Ground-state bootstrap of a triangle of quartic oscillators

On the whole of ℝ³, with ħ = 1, H = ½(p_x² + p_y² + p_z²) + V and
  V = (x² + y² + z²) + 0.25(x⁴ + y⁴ + z⁴) + 0.25(xy + xz + yz).
Bound the ground energy E₀ on both sides.

Bounds, including derived ones, are rounded outwards (lower ones down, upper ones up). Widths and growth factors come from the printed numbers, and keep two significant digits.

Expanded, V = 0.25x⁴ + 0.25y⁴ + 0.25z⁴ + x² + 0.25xy + 0.25xz + y² + 0.25yz + z². The ground state is invariant under (x, y, z) → (−x, −y, −z), (y, z) → (z, y) and (x, y) → (y, x). The partial derivatives of V are
  V_x = x³ + 2x + 0.25y + 0.25z
  V_y = y³ + 0.25x + 2y + 0.25z
  V_z = z³ + 0.25x + 0.25y + 2z
Stationarity, ⟨[H, O]⟩ = 0, gives
  O = xp_x: ⟨p_x²⟩ = ⟨x⁴⟩ + 2⟨x²⟩ + 0.25⟨xy⟩ + 0.25⟨xz⟩
So E₀ = ⟨ε⟩, with ε = 0.75x⁴ + 0.75y⁴ + 0.75z⁴ + 2x² + 0.5xy + 0.5xz + 2y² + 0.5yz + 2z².

Every state has ⟨O†O⟩ ≥ 0, and the ground state also has ⟨O†[H, O]⟩ ≥ 0, as O cannot lower its energy. For O = ∂_x + W, with a polynomial W, these are ⟨P⟩ ≥ 0 and ⟨N⟩ ≥ 0, where
  P = xV_x + W² − W_x, N = ½V_xx − 2WV_x + 0.5|∇W|², and likewise in the other variables.

From below:
  O = ∂_x + 1.5x + 0.08y + 0.08z: P₁ = x⁴ + 4.25x² + 0.49xy + 0.49xz + 0.0064y² + 0.0128yz + 0.0064z² − 1.5
  O = ∂_y + 0.08x + 1.5y + 0.08z: P₂ = y⁴ + 0.0064x² + 0.49xy + 0.0128xz + 4.25y² + 0.49yz + 0.0064z² − 1.5
  O = ∂_z + 0.08x + 0.08y + 1.5z: P₃ = z⁴ + 0.0064x² + 0.0128xy + 0.49xz + 0.0064y² + 0.49yz + 4.25z² − 1.5
  ε − 0.5P₁ − 0.5P₂ − 0.5P₃ = 0.25x⁴ + 0.25y⁴ + 0.25z⁴ − 0.1314x² + 0.0036xy + 0.0036xz − 0.1314y² + 0.0036yz − 0.1314z² + 2.25
This equals 2.19 + vᵀGv, where the positive pivots of G's Gaussian elimination show that it is a sum of squares:
  v = (z², yz, y², xz, xy, x², 1), G = [0.25, 0, −0.004, 0, −0.003, −0.004, −0.0657; 0, 0.008, 0, 0.003, 0.0032, −0.003, 0.0018; −0.004, 0, 0.25, −0.0032, 0, −0.004, −0.0657; 0, 0.003, −0.0032, 0.008, 0.003, 0, 0.0018; −0.003, 0.0032, 0, 0.003, 0.008, 0, 0.0018; −0.004, −0.003, −0.004, 0, 0, 0.25, −0.0657; −0.0657, 0.0018, −0.0657, 0.0018, 0.0018, −0.0657, 0.06], pivots ≈ 0.25, 0.0080, 0.25, 0.0068, 0.0062, 0.25, 0.0063
Hence E₀ ≥ 2.19.

From above:
  O = ∂_x + 1.8x: N₄ = −3.6x⁴ − 5.7x² − 0.9xy − 0.9xz + 2.62
  O = ∂_y + 1.8y: N₅ = −3.6y⁴ − 0.9xy − 5.7y² − 0.9yz + 2.62
  O = ∂_z + 1.8z: N₆ = −3.6z⁴ − 0.9xz − 0.9yz − 5.7z² + 2.62
  −ε − 0.3N₄ − 0.3N₅ − 0.3N₆ = 0.33x⁴ + 0.33y⁴ + 0.33z⁴ − 0.29x² + 0.04xy + 0.04xz − 0.29y² + 0.04yz − 0.29z² − 2.358
This equals −2.58 + vᵀGv:
  v = (z², yz, y², xz, xy, x², 1), G = [0.33, 0, −0.012, 0, −0.0205, −0.012, −0.145; 0, 0.024, 0, 0.0205, 0.0205, −0.0205, 0.02; −0.012, 0, 0.33, −0.0205, 0, −0.012, −0.145; 0, 0.0205, −0.0205, 0.024, 0.0205, 0, 0.02; −0.0205, 0.0205, 0, 0.0205, 0.024, 0, 0.02; −0.012, −0.0205, −0.012, 0, 0, 0.33, −0.145; −0.145, 0.02, −0.145, 0.02, 0.02, −0.145, 0.222], pivots ≈ 0.33, 0.024, 0.33, 0.0052, 0.0036, 0.24, 0.011
Hence E₀ ≤ 2.58.

Give weight 1 to x, y and z and weight 2 to each momentum. Both conditions, for all O up to a total weight, and stationarity, for products of two such O, form a semidefinite program in the moments. Its least and greatest ⟨H⟩ bound E₀, and its duals are checked exactly. The width between the bounds is relative to the zero-point energy, E₀ − min V ≈ 2.34.

constraints | free moments | lower | upper | width | seconds
⟨V⟩ with position moments only | 6 | −0.0001 | none | — | 0.03
weight 2, without ⟨O†[H, O]⟩ ≥ 0 | 6 | 2.20 | none | — | 0.04
weight 2 (13 operators) | 6 | 2.20 | 2.55 | 0.15 | 0.06
weight 3 (32 operators) | 15 | 2.34275 | 2.3493 | 0.0028 | 0.2
weight 4 (71 operators) | 29 | 2.34306143 | 2.343091 | 1.3×10⁻⁵ | 0.6
weight 5 (140 operators) | 54 | 2.34306200 | 2.34306201 | 4.3×10⁻⁹ | 3

Trial states give E₀ ≤ 2.3478 (Hartree product) and E₀ ≤ 2.34306201 (24 oscillator states a variable). The bootstrap's upper bound passes the first at weight 4.

With constraints left out at weight 3, each bound's distance from the opposite end of the best interval, [2.34306200, 2.34306201], grows by the factor in brackets:

restriction | lower | upper
momenta appear in no product | 2.3414 (×5.3) | 2.54 (×32)
no O above weight 2 mixes variables | 2.34271 (×1.1) | 2.3495 (×1.0)
no O above weight 2 mixes three variables | 2.34275 (×1.0) | 2.3493 (×1.0)
⟨O†O⟩ only without momenta | 1.34 (×3200) | 2.55 (×33)
⟨O†O⟩ only to weight 2 | 2.20 (×460) | 2.55 (×33)

The same constraints bound other means. The further columns are uncertified.

mean of | certified at weight 3 | a loose optimum at weight 2, without ⟨O†[H, O]⟩ ≥ 0 | Hartree product state
x² | [0.2958, 0.2982] | 0.3302 | 0.30
xy | [−0.01269, −0.01168] | −0.016 | 0 within 10⁻⁴
x⁴ | [0.2544, 0.2626] | 0.1090 | 0.25
p_x² | [0.8445, 0.8483] | 0.76 | 0.85

The loose optimum has ⟨x⁴⟩/⟨x²⟩² = 1.00, as if |x| took a single value, while the true ratio is in [2.86, 3.01]. The variance of x is at least 0.295, so the dipole sum rule makes its polarizability at least 4 × 0.295² ≥ 0.348. The harmonic approximation min V + ½Σω, with min V ≈ 0 and ω ≈ 1.32, 1.32, 1.58, gives 2.11, which is provably too low.